Frustrating spins 1/2 on a triangular trapezohedron

All 8 sites have spin s = 1/2. H = Σ J Sᵢ·Sⱼ over 12 bonds:
J = 1 on 1–7, 2–8, 3–7, 4–8, 5–7, 6–8
J = −1 on 2–3, 3–4, 4–5, 5–6
J = x on 1–2, 1–6
As x rises from 0, bound the first point x* at which the ground state's total spin changes.

Bounds are rounded outwards (lower ones down, upper ones up), and the intercepts and slopes of the states' lines are rounded up. Percentages come from the printed bounds.

Write H = A + xB. For x ≤ 0, Lieb–Mattis applies to the sublattices {1…6} and {7,8}, of spins 6×1/2 = 3 and 2×1/2 = 1, so S = 2. Let E be the lowest energy with S = 2, and F that of the other 4 sectors. Certified diagonalization (<0.1 s) gives, at x = 0:
S | multiplets | energy ≥ | slope ⟨B⟩ ≤
0 | 14 | −2.120 | −0.266
1 | 28 | −2.816 | −0.830
2 | 20 | −3.329 | 0.385
3 | 7 | −1.501 | 0.501
4 | 1 | 0.499 | 0.501

Split B into solvable pieces, with S(…) summing spins:
  S₁·S(2,6) ≥ −(1/2)×(1 + 1) = −1
So B ≥ −1. By Weyl, F ≥ −2.816 − x while E's state at x = 0 gives E ≤ −3.328 + 0.385x, so x* ≥ 0.512/1.385 ≥ 0.369.

E and F are concave, so they lie above their chords and below their states' lines ⟨A⟩ + x⟨B⟩. The spin holds while one of E's lines is under F's chords, and has changed once one of F's lines is under E's chords. A coarse scan first finds the spin changed at x = 0.5, so start there.
x = 0.5: E ≥ −3.163 with line −3.292 + 0.262x, and F ≥ −3.272 (S = 1) with line −2.794 − 0.953x.
  −3.292 + 0.262x minus F's chord is −0.476 at 0 and 0.111 at 0.5, so x* ≥ 0.5×0.476/0.587 ≥ 0.405.
  −2.794 − 0.953x minus E's chord is 0.535 at 0 and −0.1075 at 0.5, so x* ≤ 0.5×0.535/0.6425 ≤ 0.417.
x = 0.41: E ≥ −3.1872 with line −3.3075 + 0.2938x, and F ≥ −3.1863 (S = 1) with line −2.7988 − 0.9447x.
  [0, 0.41] is safe: at worst, at 0.41, −3.1870 < −3.1863.
  −3.3075 + 0.2938x minus F's chord is −0.000742 at 0.41 and 0.1114 at 0.5, so x* ≥ 0.41 + 0.09×0.000742/0.112142 ≥ 0.4105.
  −2.7988 − 0.9447x minus E's chord is 0.001073 at 0.41 and −0.10815 at 0.5, so x* ≤ 0.41 + 0.09×0.001073/0.109223 ≤ 0.4109.

So 0.4105 ≤ x* ≤ 0.4109. The width is 0.097% of the lower end, and Weyl's bound reached 90% of that end. To first order in x, S = 1 would cross at (−2.816 + 3.329)/(0.385 + 0.83) ≈ 0.422. Classical spins start to cant near 0.263. Further diagonalization finds a ground state with S = 1 at x = 0.412, 0.5, 1, 1.5, 2, 3, 5 and 10.